A characteristic polynomial for Rydberg atoms with blockade on a square pyramid

The bonds ⟨ij⟩ are 1–2, 1–4, 1–5, 2–3, 2–5, 3–4, 3–5, 4–5. Each atom is 0 or 1 (excited, at energy δ), and bonded atoms are never both excited. Each allowed flip has amplitude −g. Enclose the lowest eigenvalue E₀ for
  (a) g = 1 on site 5 and 2 elsewhere; δ = −1
  (b) g = 3; δ = −2
  (c) g = 2; δ = 1

Bounds are rounded outwards (lower ones down, upper ones up). Percentages come from the rounded numbers as printed.

(a) No off-diagonal element is positive, so by Perron–Frobenius some ground state is nonnegative and has every symmetry. Up to the site permutations (1 2 3 4) and (1 3), the amplitudes (with their weights) are ψ₁ on 00000 (1), ψ₂ on 10000 (4), ψ₃ on 00001 (1), ψ₄ on 10100 (2). The weight w counts the configurations that share an amplitude. H is symmetric for the squared norm Σ wψ², and ⟨H⟩ = Σ wψ(Hψ)/Σ wψ². On the amplitudes, H acts as
  (Hψ)₁ = −8ψ₂ − ψ₃
  (Hψ)₂ = −2ψ₁ − ψ₂ − 2ψ₄
  (Hψ)₃ = −ψ₁ − ψ₃
  (Hψ)₄ = −4ψ₂ − 2ψ₄
The sums of the principal minors, size by size, are −1 − 1 − 2 = −4; −16 − 1 + 1 − 6 + 2 = −20; 17 + 32 + 2 + 6 = 57; −26. So q(x) = det(x − H) = x⁴ + 4x³ − 20x² − 57x − 26.

Expand about a whole number just below the spectrum: q(−6 + u) = u⁴ − 20u³ + 124u² − 249u + 28. The roots u are real because H is Hermitian, and positive because the signs alternate. With cₖ the coefficient of uᵏ, Σ 1/u = −c₁/c₀ and Σ 1/u² = (c₁² − 2c₀c₂)/c₀², and each sum exceeds the term of the lowest root. Σ 1/u = 249/28 gives E₀ ≥ −5.8876 (Newton's step), and Σ 1/u² = (249² − 2·28·124)/28² gives E₀ ≥ −6 + 28/√55057 ≥ −5.8807. The quotient of the sums is a weighted mean of the roots, so E₀ ≤ −6 + 249·28/55057 ≤ −5.8733. The trial state ψ = (10, 7, 2, 7) has Hψ = (−58, −41, −12, −42) and ⟨H⟩ = (−580 − 1148 − 24 − 588)/(100 + 196 + 4 + 98) = −1170/199 ≤ −5.8793.

Hence −5.8807 ≤ E₀ ≤ −5.8793, a gap of 0.036% of the trial energy's depth below the best unsymmetrized configuration (at −2). Numerically (uncertified) E₀ ≈ −5.88058, so the upper bound has 91% of the slack.

(b) Now
  (Hψ)₁ = −12ψ₂ − 3ψ₃
  (Hψ)₂ = −3ψ₁ − 2ψ₂ − 3ψ₄
  (Hψ)₃ = −3ψ₁ − 2ψ₃
  (Hψ)₄ = −6ψ₂ − 4ψ₄
The minors add to −2 − 2 − 4 = −8; −36 − 9 + 4 − 10 + 8 = −43; 90 + 144 + 36 + 20 = 290; −198. So q(x) = x⁴ + 8x³ − 43x² − 290x − 198.

Now q(−10 + u) = u⁴ − 32u³ + 317u² − 1030u + 402. Σ 1/u = 515/201 gives E₀ ≥ −9.6098, and Σ 1/u² = (1030² − 2·402·317)/402² gives E₀ ≥ −10 + 402/√806032 ≥ −9.5523. Their quotient gives E₀ ≤ −10 + 1030·402/806032 ≤ −9.4862. The trial state ψ = (10, 7, 4, 7) has Hψ = (−96, −65, −38, −70) and ⟨H⟩ = (−960 − 1820 − 152 − 980)/(100 + 196 + 16 + 98) = −1956/205 ≤ −9.5414.

Hence −9.5523 ≤ E₀ ≤ −9.5414, a gap of 0.20% of the trial energy's depth below the best unsymmetrized configuration (at −4). Numerically E₀ ≈ −9.5502, so the upper bound has 81% of the slack.

(c) Now
  (Hψ)₁ = −8ψ₂ − 2ψ₃
  (Hψ)₂ = −2ψ₁ + ψ₂ − 2ψ₄
  (Hψ)₃ = −2ψ₁ + ψ₃
  (Hψ)₄ = −4ψ₂ + 2ψ₄
The minors add to 1 + 1 + 2 = 4; −16 − 4 + 1 − 6 + 2 = −23; −20 − 32 − 8 − 6 = −66; −8. So q(x) = x⁴ − 4x³ − 23x² + 66x − 8.

Now q(−5 + u) = u⁴ − 24u³ + 187u² − 504u + 212. Σ 1/u = 126/53 gives E₀ ≥ −4.5794, and Σ 1/u² = (504² − 2·212·187)/212² gives E₀ ≥ −5 + 212/√174728 ≥ −4.4929. Their quotient gives E₀ ≤ −5 + 504·212/174728 ≤ −4.3884. The trial state ψ = (11, 5, 4, 3) has Hψ = (−48, −23, −18, −14) and ⟨H⟩ = (−528 − 460 − 72 − 84)/(121 + 100 + 16 + 18) = −1144/255 ≤ −4.4862.

Hence −4.4929 ≤ E₀ ≤ −4.4862, a gap of 0.15% of the trial energy's depth below the best unsymmetrized configuration (at 0). Numerically E₀ ≈ −4.48854, so the lower bound has 65% of the slack.